Two unequal rooms joined by three doors

The hard box 0 < x < 12, 0 < y < 8 has a thin hard wall at x = 7, open for 0 < y < 1, 2 < y < 5 and 7 < y < 8. Bound the lowest levels of the continuum −∇².

Bounds, including those on the lowest level's shift, are rounded outwards (lower ones down, upper ones up). Gaps, percentages and the shift come from the printed numbers.

Without the wall, the first levels are 13π²/576 = 0.2228 and 25π²/576 = 0.4284. With the doors shut, the first is 113π²/3136 = 0.355633. At energy E, the mode sin qy with q = mπ/8 has κ = √(q² − E), and with unit value at the wall and zero at both ends, its slope drops there by D = κ(coth 7κ + coth 5κ).

Weinstein's method lowers the levels by relaxing ψ = 0 on the wall to the single condition ∫gψ dy = 0. Take g = 3 on (1, 1.25), 3 on (1.25, 1.75), 10 on (1.75, 2), 12 on (5, 5.25), 3 on (5.25, 6.75) and 1 on (6.75, 7), so that G = ∫g sin qy dy = [3 cos(q) + 7 cos(7q/4) − 10 cos(2q) + 12 cos(5q) − 9 cos(21q/4) − 2 cos(27q/4) − cos(7q)]/q. At E = 0.319:

m | κ | D | G | G²/D ≤
1 | 0.40594i | −1.5128 | 8.7847 | −51.01
2 | 0.5458 | 1.097 | −2.313 | 4.88
3 | 1.034 | 2.068 | 6.475 | 20.28
4 | 1.4657 | 2.931 | 4.929 | 8.29
5 | 1.8805 | 3.761 | −4.116 | 4.51
6 | 2.2875 | 4.575 | −1.563 | 0.54
7 | 2.690 | 5.380 | −1.742 | 0.57
8 | 3.0904 | 6.181 | −3.588 | 2.09
9 | 3.489 | 6.978 | −2.377 | 0.81
10 | 3.886 | 7.772 | 3.631 | 1.70

The later terms add at most 6.35, for a total of at most −0.99. A negative total means that the constraint removes the one level below E, so λ₁ ≥ 0.319. From above, let ψ solve −∇²ψ = Eψ in each room. Across the doors it is piecewise linear, with 0 at the ends and 0 at 0.5, 4 at 2.5, 6 at 3.5, 5 at 4.5 and 0 at 7.5. Its transform is F = [−8 sin(2q) + 6 sin(5q/2) + 3 sin(7q/2) + 9 sin(9q/2) − 10 sin(5q)]/q². At E = 0.326:

m | κ | D | F | F²D ≤
1 | 0.41447i | −1.919 | 12.078 | −279.9
2 | 0.5393 | 1.084 | 3.758 | 15.4
3 | 1.0305 | 2.061 | −7.664 | 121.1
4 | 1.4634 | 2.927 | −4.053 | 48.1
5 | 1.8786 | 3.757 | 2.663 | 26.7
6 | 2.286 | 4.572 | 1.303 | 7.8
7 | 2.689 | 5.378 | −0.343 | 0.7
8 | 3.0893 | 6.179 | 1.216 | 9.2
9 | 3.488 | 6.976 | 0.366 | 1.0
10 | 3.8853 | 7.771 | −1.486 | 17.2

The later terms add at most 27.0, for a total of at most −5.7. This has the sign of ∫|∇ψ|² − Eψ², so λ₁ ≤ 0.326. With several functions of each kind the sums become matrices, whose negative eigenvalues count the levels. The first row below starts afresh, with a constant g on each piece of wall and a single hat function in each door, and later rows subdivide these, most finely near the wall's tips.

functions g, ψ | λ₁ | λ₂ | λ₃ | λ₄ | λ₁'s gap/shift | time
2, 3 | 0.311 to 0.333 | 0.470 to 0.498 | 0.799 to 0.813 | 0.839 to 0.876 | 65% | 0.1 s
10, 9 | 0.3200 to 0.3235 | 0.4807 to 0.4850 | 0.8037 to 0.8061 | 0.8532 to 0.8587 | 10% | 0.2 s
18, 21 | 0.32117 to 0.32204 | 0.4821 to 0.4833 | 0.8044 to 0.8051 | 0.8549 to 0.8564 | 2.6% | 0.3 s
38, 47 | 0.321538 to 0.321611 | 0.4825 to 0.4827 | 0.8046 to 0.8048 | 0.8555 to 0.8557 | 0.21% | 0.7 s

The shift of λ₁ from the shut room is 0.03402 to 0.03410, and the table divides by the first. That is 26% of what removing the wall would give, with 63% of it open.